A sum of squares for two coupled anharmonic coordinates

(a) A particle in two dimensions has H = −∇² + V with V = x⁴ + x²y²/2 + y⁴/2 (ħ²/2m = 1). E₀ is its lowest energy. Enclose E₀ between a sum of squares and a Gaussian.
(b) As in (a), with V = x⁴ + 2x²y² + y⁴/2.
(c) As in (a), with V = x⁴ + 9x²y² + y⁴/2.

Bounds are rounded outwards (lower ones down, upper ones up). Gaps and percentages come from the rounded numbers as printed.

(a) For any real vector field W, H = ΣAᵢ†Aᵢ + U with Aᵢ = ∂ᵢ + Wᵢ and U = V + div W − |W|². So E₀ ≥ min U.

W = (x, y) has div W = 2 and |W|² = x² + y², so
  U = x⁴ + x²y²/2 + y⁴/2 − x² − y² + 2
    = (x² + y²/4 − 1/2)² + (7/16)(y² − 6/7)² + 10/7
and E₀ ≥ 10/7 > 1.428.

Upper bound. Let ψ² be Gaussian with variances (α, β) and mean 0, so that its kinetic energy is 1/(4α) + 1/(4β). Here ⟨V⟩ = 3α² + αβ/2 + 3β²/2. With α = 1/3 and β = 1/2, E₀ ≤ (3/4 + 1/2) + (1/3 + 1/12 + 3/8) = 49/24 < 2.042.

So 1.428 ≤ E₀ ≤ 2.042, a gap of 31% of the zero-point energy. Numerically (uncertified) E₀ ≈ 1.9795. On the same scale the lower bound misses it by 28%, and the upper by 3.2%.

(b) W = (x, y) has div W = 2 and |W|² = x² + y², so
  U = x⁴ + 2x²y² + y⁴/2 − x² − y² + 2
    = (x² + y²/2 − 1/2)² + (1/4)(y² − 1)² + x²y² + 3/2
and E₀ ≥ 3/2 = 1.5.

W = (6x/5, y) has div W = 11/5 and |W|² = 36x²/25 + y², so
  U = x⁴ + 2x²y² + y⁴/2 − 36x²/25 − y² + 11/5
    = (x² + 7y²/10 − 18/25)² + (1/100)(y² + 2/5)² + 3x²y²/5 + 42/25
and E₀ ≥ 42/25 = 1.68.

Upper bound. Here ⟨V⟩ = 3α² + 2αβ + 3β²/2. With α = 1/3 and β = 1/3, E₀ ≤ (3/4 + 3/4) + (1/3 + 2/9 + 1/6) = 20/9 < 2.223.

So 1.680 ≤ E₀ ≤ 2.223, a gap of 25% of the zero-point energy. Numerically (uncertified) E₀ ≈ 2.1705. On the same scale the lower bounds 1.500 and 1.680 miss it by 31% and 23%, and the upper by 2.4%.

(c) W = (x, y) has div W = 2 and |W|² = x² + y², so
  U = x⁴ + 9x²y² + y⁴/2 − x² − y² + 2
    = (x² + y²/2 − 1/2)² + (1/4)(y² − 1)² + 8x²y² + 3/2
and E₀ ≥ 3/2 = 1.5.

W = (5x/4, y) has div W = 9/4 and |W|² = 25x²/16 + y², so
  U = x⁴ + 9x²y² + y⁴/2 − 25x²/16 − y² + 9/4
    = (x² + y²/2 − 25/32)² + (1/4)(y² − 7/16)² + 8x²y² + 815/512
and E₀ ≥ 815/512 > 1.59.

Upper bound. Here ⟨V⟩ = 3α² + 9αβ + 3β²/2. With α = 1/4 and β = 1/4, E₀ ≤ (1 + 1) + (3/16 + 9/16 + 3/32) = 91/32 < 2.85.

So 1.59 ≤ E₀ ≤ 2.85, a gap of 46% of the zero-point energy. Numerically (uncertified) E₀ ≈ 2.746. On the same scale the lower bounds 1.50 and 1.59 miss it by 45% and 42%, and the upper by 3.8%.